Casimir bounds for Fe₅ as a bow tie

All 5 sites are Fe³⁺ (s = 5/2). H = Σ J Sᵢ·Sⱼ over 6 bonds (model values, cm⁻¹):
J = 50 on 2–3, 4–5
J = 10 on 1–2, 1–3, 1–4, 1–5
Bound E₀, the lowest of its 7776 energies, by splitting H into solvable pieces.

Bounds are rounded outwards (lower ones down, upper ones up). Gaps come from the printed bounds.

If H is a sum of pieces, E₀ is at least the sum of their lowest eigenvalues. S(A) sums the spins on the sites A, so S(A)² = Σ s(s+1) + 2Σ Sᵢ·Sⱼ. Two such spins of sizes a and b, coupled to c (written a ⊗ b → c), have S(A)·S(B) = [c(c+1) − a(a+1) − b(b+1)]/2. Images are under the 8 symmetries generated by (4 5), (2 3) and (2 4)(3 5).

Minimizing each bond, E₀ ≥ −4×10×(5/2)×(5/2 + 1) − 2×50×(5/2)×(5/2 + 1) = −1225. That would need S₁·S(2,3,4,5) = −4×8.75 = −35, below its minimum −27.5.

A star is a site with some of its neighbours. A linear program shares the couplings among stars:
  10 S₂·S(1,3) ≥ −10×(5/2)×(5 + 1) = −150; likewise S₃·S(1,2), S₄·S(1,5) and S₅·S(1,4)
  30 S₂·S₃ ≥ −30×(5/2)×(5/2 + 1) = −262.5; likewise S₄·S₅
Pairs in several pieces get their full J: 30 + 2×10 = 50 on 2–3 (and pairs equivalent by symmetry). So E₀ ≥ −4×150 − 2×262.5 = −1125. No weights do better: ⟨Sᵢ·Sⱼ⟩ = −6.25 on 1–2, 1–3, 1–4, 1–5; −8.75 on 2–3, 4–5 obeys all such inequalities at this energy. But it makes S(1,2,3)² = 26.25 + 2×(−2×6.25 − 8.75) = −16.25, below its minimum 0.75.

Adding triangles:
  5 S(1,2,3)² ≥ 5×(1/2)×(3/2) = 3.75; likewise S(1,4,5)²
  40 S₂·S₃ ≥ −40×(5/2)×(5/2 + 1) = −350; likewise S₄·S₅
Pairs in several pieces get their full J: 40 + 10 = 50 on 2–3 (and pairs equivalent by symmetry). Subtract the squares' s(s+1) terms, 30×8.75 = 262.5. So E₀ ≥ 2×3.75 − 2×350 − 262.5 = −955.

S(A)², S(B)² and S(A)·S(B) commute, so mixed pieces are solvable too, bonded or not:
  10 S₁·S(2,3) + 25 S(2,3)² is least at 5/2 ⊗ 0 → 5/2: 10×0 + 25×0 = 0 [2 images]
Subtract the squares' s(s+1) terms, 100×8.75 = 875. So E₀ ≥ −875.

Any state's mean energy bounds E₀ from above. A collinear state with 2, 4 down frustrates 1–3, 1–5 and gives −2×312.5 − 2×62.5 + 2×62.5 = −625. In a coupled state Sᵢ acts as gᵢS(A) (projection theorem), with g = 1 at first. Joining A to B adds the energy K times the product S(A)·S(B), where K = Σ J gᵢgⱼ over the bonds between them:
  S₂ with S₃, 5/2 ⊗ 5/2 → 0: product (0 − 8.75 − 8.75)/2 = −8.75, K = 50, energy −437.5.
  S₄ with S₅, 5/2 ⊗ 5/2 → 0: product (0 − 8.75 − 8.75)/2 = −8.75, K = 50, energy −437.5.
So E₀ ≤ −2×437.5 = −875, with S = 5/2 carried by S₁.

method | certified E₀ | relative gap to −875.00
6 bonds | ≥ −1225.00 | 40%
+ 15 stars | ≥ −1125.00 | 29%
+ 2 triangles | ≥ −955.00 | 9.1%
2 pieces as above | ≥ −875.00 | 0
SDP, ⟨O†O⟩ ≥ 0 for O linear in the spins (3 moments, <0.1 s) | ≥ −892.51 | 2.0%
SDP, O quadratic (16 moments, <0.1 s) | ≥ −877.01 | 0.23%
collinear | ≤ −625.00 | 29%
coupled | ≤ −875.00 | 0

The bounds meet: E₀ = −875 cm⁻¹ exactly, and the coupled state minimizes every piece of the last split at once.